Three charges, L = 1 with even parity, symmetric: a lower bound from the local energy, built term by term

Particles 1, 2 and 3 move with masses 1, 1 and 1 and charges −1, −1 and 4, and their centre of mass is at rest. The distances of 1 and 2 from 3 are a and b, and from each other u. Throughout, ∇² stands for Σ∇ᵢ²/mᵢ and ∇f·∇g for Σ∇ᵢf·∇ᵢg/mᵢ, summed over the moving particles. E is the lowest level with orbital angular momentum 1 and even parity whose spatial wave function is symmetric in 1 and 2. In units with ħ = 1, in which the Coulomb energy of unit charges at unit distance is 1,
  H = −∇²/2 + V, with V = −4/a − 4/b + 1/u.
A large variational calculation gives E ≈ −1.31501 (computed), and the continuum for this symmetry starts at −1 (the symmetry rules out s orbitals). The task is to prove a lower bound without a basis set.

Use Hylleraas's coordinates s = a + b, t = a − b and u. Let p = ab, and let c = (a² + b² − u²)/(2ab) be the cosine of the angle at 3. So V = 1/u − 4s/p, and the configurations are |t| ≤ u ≤ s. The Cartesian coordinates x₁, y₁, x₂, y₂ are measured from 3. The lowest state with angular momentum 0 about the z axis is unique and has no nodes beyond those that its symmetry forces, so it is χ times a function of s, t and u that is even in t, where χ = (x₁y₂ − y₁x₂)st. As ∇²χ = 0, ∇²(χf) = χΔf, where Δf = ∇²f + 2∇χ·∇f/χ. Then
  |∇s|² = 4 + 2c, |∇t|² = 4 − 2c, |∇u|² = 2, ∇s·∇t = 0, ∇s·∇u = s(1 − c)/u, ∇t·∇u = t(1 + c)/u, Δs = 8/s + 8s/p + 4c/s, Δt = 8/t − 8t/p − 4c/t, Δu = 12/u.

The local energy of φ = χ exp(−S) is
  W = Hφ/φ = V + ΔS/2 − |∇S|²/2.
For any state ψ of this form, integration by parts gives ⟨ψ|H − W|ψ⟩ = ∫|∇ψ − ψ∇φ/φ|²/2 ≥ 0, so E ≥ inf W (Barta's inequality). Here S must be finite inside the region. It may have cusps, but no kink across a surface, which would add a delta function to W. W is concave in the coefficients of S, so optimizing them is a convex problem with one constraint for each configuration, and only a few constraints are active. Adding a multiple of f to S changes W at the rate Δf/2 − ∇S·∇f. It can raise the best bound by at most its coefficient times the sum of these rates, weighted by the active constraints' Lagrange multipliers. Limits are for ε → 0⁺. Where W diverges, the constraint is that its leading coefficient is not negative, and the rates are those of that coefficient. The rates use the printed coefficients. Multipliers and optimized values are only computed. The multipliers add up to 1, apart from those where W diverges, and negligible ones are left out. “Proved” means that W ≥ the bound, with its denominators cleared, was verified rigorously for all configurations by Bernstein subdivision. Proved bounds are rounded down, and the gaps and their percentages come from the bounds and E as printed.

Start with S = αs + βu, for which
  W = 4α/s + (6β + 1)/u − 2α² − β² − αβs(1 − c)/u + 4(α − 1)s/p + 2αc/s − α²c.
With β = 0 and α = 1, E ≥ −3 is proved, which leaves a gap of 1.7 to the computed E.
At the optimum, the active constraints are:
  (1) s = 2/ε, t = 1/ε, u = 1/ε (both far away, in line on the same side of 3): W → −3α² − β², multiplier 1
  (2) s = 5 + ε, t = 5, u = 5 (particle 2 at 3, in line on the same side of 3): εW → 8α − 8, multiplier 0.75

Each new term comes from a scan of simple ones, with constants sized from the variational wave function. Every candidate in turn is added, with all the coefficients roughly optimized, and one is picked by how much of the gap it closes, with a penalty for a long Δf. The other candidates shown are sampled afterwards, favouring those that gain, but leaving out any that beat it or nearly tie. Pairs of the candidates shown are tried too, though some may be skipped. A pair is kept only if it looks clearly better than those tried that include the term picked and have no tiny coefficient. The search also tries dropping a term that it added earlier, or changing any constant in it. These tries are reported only when they are adopted.

Round 1. About 80 candidates are tried for a term γf, including these:
  f = ln(5 + a) + ln(5 + b), Δf = 8/(a(5 + a)) + 2(2 + c)/(s(5 + a)) + 2(2 − c)/(t(5 + a)) − 2/(5 + a)² + 8/(b(5 + b)) + 2(2 + c)/(s(5 + b)) + 2(c − 2)/(t(5 + b)) − 2/(5 + b)².
  f = t²/(3 + s)², Δf = 12(2 − c)/(3 + s)² − 16t²/(p(3 + s)²) − 8t²(2 + c)/(s(3 + s)³) − 16st²/(p(3 + s)³) + 12t²(2 + c)/(3 + s)⁴.
  f = t²/(10 + s)², Δf = 12(2 − c)/(10 + s)² − 16t²/(p(10 + s)²) − 8t²(2 + c)/(s(10 + s)³) − 16st²/(p(10 + s)³) + 12t²(2 + c)/(10 + s)⁴.
  f = t²/u, Δf = −4t²(3 + c)/u³ + 12(2 − c)/u − 16t²/(up).
  f = ln(2 + a) + ln(2 + b), Δf = 8/(a(2 + a)) + 2(2 + c)/(s(2 + a)) + 2(2 − c)/(t(2 + a)) − 2/(2 + a)² + 8/(b(2 + b)) + 2(2 + c)/(s(2 + b)) + 2(c − 2)/(t(2 + b)) − 2/(2 + b)².
With all the coefficients optimized again:
  f | rates at (1), (2) | weighted sum | best γ | bound
  ln(5 + a) + ln(5 + b) | 0, 1.6 | 1.2 | 5.8 | −1.45
  t²/(3 + s)² | 0, −2.0 | −1.5 | no gain (meaning under about 1% of what is left to gain)
  t²/(10 + s)² | 0, −0.47 | −0.35 | no gain
  t²/u | 0, −16 | −12 | −0.096 | −2.16
  ln(2 + a) + ln(2 + b) | 0, 4 | 3 | 2.6 | −1.49
Keep ln(5 + a) + ln(5 + b), so that S = αs + βu + γ(ln(5 + a) + ln(5 + b)).
With γ = 6, β = 0.2 and α = 0.04, E ≥ −1.452 is proved, which leaves a gap of 0.14.
At the optimum, the active constraint is:
  (1) s = 9.06, t = 5.82, u = 7.16 (74° apart as seen from 3): multiplier 1

Round 2. About 80 candidates are tried for a term δf, including these:
  f = t²u/(10 + s)³, Δf = 4t²(4 + c)/(u(10 + s)³) + 12u(2 − c)/(10 + s)³ − 16t²u/(p(10 + s)³) + 6st²(c − 1)/(u(10 + s)⁴) − 12t²u(2 + c)/(s(10 + s)⁴) − 24st²u/(p(10 + s)⁴) + 24t²u(2 + c)/(10 + s)⁵.
  f = ln(100 + s² + t²), Δf = 8(1400 + 11s² + 11t² + 2u²)/(100 + s² + t²)².
  f = u²/s, Δf = 4(6 + c)/s − 8u²/(sp).
  f = t²u/(30 + s)³, Δf = 4t²(4 + c)/(u(30 + s)³) + 12u(2 − c)/(30 + s)³ − 16t²u/(p(30 + s)³) + 6st²(c − 1)/(u(30 + s)⁴) − 12t²u(2 + c)/(s(30 + s)⁴) − 24st²u/(p(30 + s)⁴) + 24t²u(2 + c)/(30 + s)⁵.
  f = t²/u.
  f = s², Δf = 24 + 16s²/p + 12c. It makes ε²W → −12δ² at s = 1/ε + 5, t = 0, u = 5, so δ = 0.
  f = ln(5 + s − u), Δf = 4(2 + c)/(s(5 + s − u)) − 12/(u(5 + s − u)) + 8s/(p(5 + s − u)) − 2(3 + c)/(5 + s − u)² + 2s(1 − c)/(u(5 + s − u)²).
With all the coefficients optimized again:
  f | rate at (1) | best δ | bound
  t²u/(10 + s)³ | −0.0026 | −4.3 | −1.438
  ln(100 + s² + t²) | −0.030 | −0.83 | −1.428
  u²/s | 0.37 | 0.071 | −1.425
  t²u/(30 + s)³ | −0.00049 | −23 | −1.438
  t²/u | −0.89 | −0.070 | −1.389
  ln(5 + s − u) | −0.051 | −0.52 | −1.426
Keep t²/u, so that S = αs + βu + γ(ln(5 + a) + ln(5 + b)) + δt²/u.
With δ = −0.07, γ = 2.66, β = 0.14 and α = 0.43, E ≥ −1.39 is proved, which leaves a gap of 0.075.
At the optimum, the active constraints are:
  (1) s = 8.29, t = 4.65, u = 6.56 (85° apart as seen from 3): multiplier 0.56
  (2) s = 5.8, t = 0, u = 4.2 (93° apart as seen from 3): multiplier 0.21
  (3) s = 24.8, t = 22, u = 22 (in line on the same side of 3): multiplier 0.19
  (4) s = 3.5, t = 0, u = 3.5 (in line on opposite sides of 3): multiplier 0.04

Round 3. Try other constants in the term ln(5 + a) + ln(5 + b), written as ln(k + a) + ln(k + b):
  k = 1: −1.556
  k = 2: −1.464
  k = 10: −1.376
Keep k = 10, so that S = αs + βu + γ(ln(10 + a) + ln(10 + b)) + δt²/u.
With δ = −0.075, γ = 5.6, β = 0.13 and α = 0.34, E ≥ −1.379 is proved, which leaves a gap of 0.064.
At the optimum, the active constraints are:
  (1) s = 9.62, t = 6.08, u = 7.59 (75° apart as seen from 3): multiplier 0.87
  (2) s = 7.1, t = 0, u = 4.4 (77° apart as seen from 3): multiplier 0.08
  (3) s = 2.5, t = 0, u = 2.5 (in line on opposite sides of 3): multiplier 0.05

Round 4. About 80 candidates are tried for a term ηf, including these:
  f = ln(5 + u), Δf = 12/(u(5 + u)) − 2/(5 + u)².
  f = u²/s.
  f = ln(30 + s²), Δf = 12(2 + c)/(30 + s²) + 16s²/(p(30 + s²)) − 8s²(2 + c)/(30 + s²)².
  f = u²/(30 + s²), Δf = 28/(30 + s²) + 8s²(c − 1)/(30 + s²)² − 12u²(2 + c)/(30 + s²)² − 16s²u²/(p(30 + s²)²) + 16s²u²(2 + c)/(30 + s²)³.
With all the coefficients optimized again:
  f | rates at (1), (2), (3) | weighted sum | best η | bound
  ln(5 + u) | −0.011, 0.0068, 0.044 | −0.0068 | −1.1 | −1.372
  u²/s | 0.41, 0.76, −4.3 | 0.20 | 0.040 | −1.370
  ln(30 + s²) | −0.057, −0.13, 0.76 | −0.022 | −0.52 | −1.369
  u²/(30 + s²) | 0.044, 0.067, −0.047 | 0.041 | 0.23 | −1.370
Keep ln(30 + s²), so that S = αs + βu + γ(ln(10 + a) + ln(10 + b)) + δt²/u + η ln(30 + s²).
With η = −0.5, δ = −0.07, γ = 6.2, β = 0.12 and α = 0.37, E ≥ −1.371 is proved, which leaves a gap of 0.056.
At the optimum, the active constraints are:
  (1) s = 12.6, t = 9, u = 10.1 (63° apart as seen from 3): multiplier 0.46
  (2) s = 7.4, t = 3.9, u = 5.9 (89° apart as seen from 3): multiplier 0.36
  (3) s = 5.8, t = 0, u = 4.1 (90° apart as seen from 3): multiplier 0.13
  (4) s = 4.2, t = 2, u = 4.2 (in line on opposite sides of 3): multiplier 0.05

Round 5. About 70 candidates are tried for a term ζf, including these:
  f = ln(5 + u).
  f = su²/(50 + s² + t²).
  f = t², Δf = 24 − 16t²/p − 12c. It makes ε²W → −4ζ² at s = 2/ε, t = 1/ε, u = 1/ε, so ζ = 0.
  f = ln(20 + u²), Δf = 28/(20 + u²) − 8u²/(20 + u²)².
  f = ln(200 + u²), Δf = 28/(200 + u²) − 8u²/(200 + u²)².
With all the coefficients optimized again:
  f | rates at (1), (2), (3), (4) | weighted sum | best ζ | bound
  ln(5 + u) | 0.00032, −0.018, 0.0044, −0.059 | −0.0087 | −1.4 | −1.361
  su²/(50 + s² + t²) | 0.32, −0.080, 0.016, 0.26 | 0.13 | 0.21 | −1.350
  ln(20 + u²) | 0.00074, −0.032, 0.038, −0.095 | −0.011 | −0.62 | −1.365
  ln(200 + u²) | 0.0069, 0.00075, 0.013, −0.0092 | 0.0047 | 3.1 | −1.361
Keep su²/(50 + s² + t²), so that S = αs + βu + γ(ln(10 + a) + ln(10 + b)) + δt²/u + η ln(30 + s²) + ζsu²/(50 + s² + t²).
With ζ = 0.21, η = −0.6, δ = −0.066, γ = 4.4, β = −0.045 and α = 0.51, E ≥ −1.352 is proved, which leaves a gap of 0.037.
At the optimum, the active constraints are:
  (1) s = 8.1, t = 4.62, u = 6.32 (81° apart as seen from 3): multiplier 0.852
  (2) s = 35, t = 30, u = 30 (in line on the same side of 3): multiplier 0.09
  (3) s = 9.5, t = 0, u = 9.5 (in line on opposite sides of 3): multiplier 0.05
  (4) s = 1.6, t = 0, u = 1.6 (in line on opposite sides of 3): multiplier 0.008

Round 6. About 70 candidates are tried for a term κf, including these:
  f = t²u/(3 + s)³, Δf = 4t²(4 + c)/(u(3 + s)³) + 12u(2 − c)/(3 + s)³ − 16t²u/(p(3 + s)³) + 6st²(c − 1)/(u(3 + s)⁴) − 12t²u(2 + c)/(s(3 + s)⁴) − 24st²u/(p(3 + s)⁴) + 24t²u(2 + c)/(3 + s)⁵.
  f = t²/(30 + s²), Δf = 12(2 − c)/(30 + s²) − 16t²/(p(30 + s²)) − 12t²(2 + c)/(30 + s²)² − 16s²t²/(p(30 + s²)²) + 16s²t²(2 + c)/(30 + s²)³.
  f = t²/(5 + u), Δf = 12(2 − c)/(5 + u) − 16t²/(p(5 + u)) − 4t²(4 + c)/(u(5 + u)²) + 4t²/(5 + u)³.
  f = u², Δf = 28. It makes ε²W → −4κ² at s = 1/ε, t = 0, u = 1/ε, so κ = 0.
  f = su, Δf = 2s(7 − c)/u + 4u(2 + c)/s + 8su/p. It makes ε²W → −κ² at s = 1/ε + 5, t = 0, u = 5, so κ = 0.
  f = u²/s.
With all the coefficients optimized again:
  f | rates at (1), (2), (3), (4) | weighted sum | best κ | bound
  t²u/(3 + s)³ | 0.022, 0.072, 0.088, 0.30 | 0.032 | 0.20 | −1.345
  t²/(30 + s²) | 0.019, 0.046, 0.15, 0.55 | 0.032 | 0.21 | −1.345
  t²/(5 + u) | 0.025, −2.3, 1.2, 2.7 | −0.10 | −0.040 | −1.347
  u²/s | 0.31, 2.6, −2.4, −5.4 | 0.33 | 0.038 | −1.341
Keep u²/s, so that S = αs + βu + γ(ln(10 + a) + ln(10 + b)) + δt²/u + η ln(30 + s²) + ζsu²/(50 + s² + t²) + κu²/s.
With κ = 0.04, ζ = 0.17, η = −0.7, δ = −0.06, γ = 5.4, β = −0.07 and α = 0.483, E ≥ −1.343 is proved, which leaves a gap of 0.028.

So far, S = 0.483s − 0.07u + 5.4(ln(10 + a) + ln(10 + b)) − 0.06t²/u − 0.7 ln(30 + s²) + 0.17su²/(50 + s² + t²) + 0.04u²/s
gives E ≥ −1.343. The gap is 1.7% of the first one, and 8.9% of the binding energy. Optimized, all the terms give −1.341, and leaving out one that was added earlier would give:
  without ln(10 + a) + ln(10 + b): −1.98
  without t²/u: −1.381
  without ln(30 + s²): −1.357
  without su²/(50 + s² + t²): −1.365

The search went further. Those steps are left out, as each gained little or was not proved, but they did lead to a better bound. The best one proved is E ≥ −1.34, which leaves a gap of 0.025, and comes from
  S = 0.4741s − 0.0217u + 5.72(ln(10 + a) + ln(10 + b)) − 0.0555t²/u − 0.8 ln(30 + s²) + 0.17su²/(50 + s² + t²) + 0.04u²/s − 0.25 ln(20 + u²).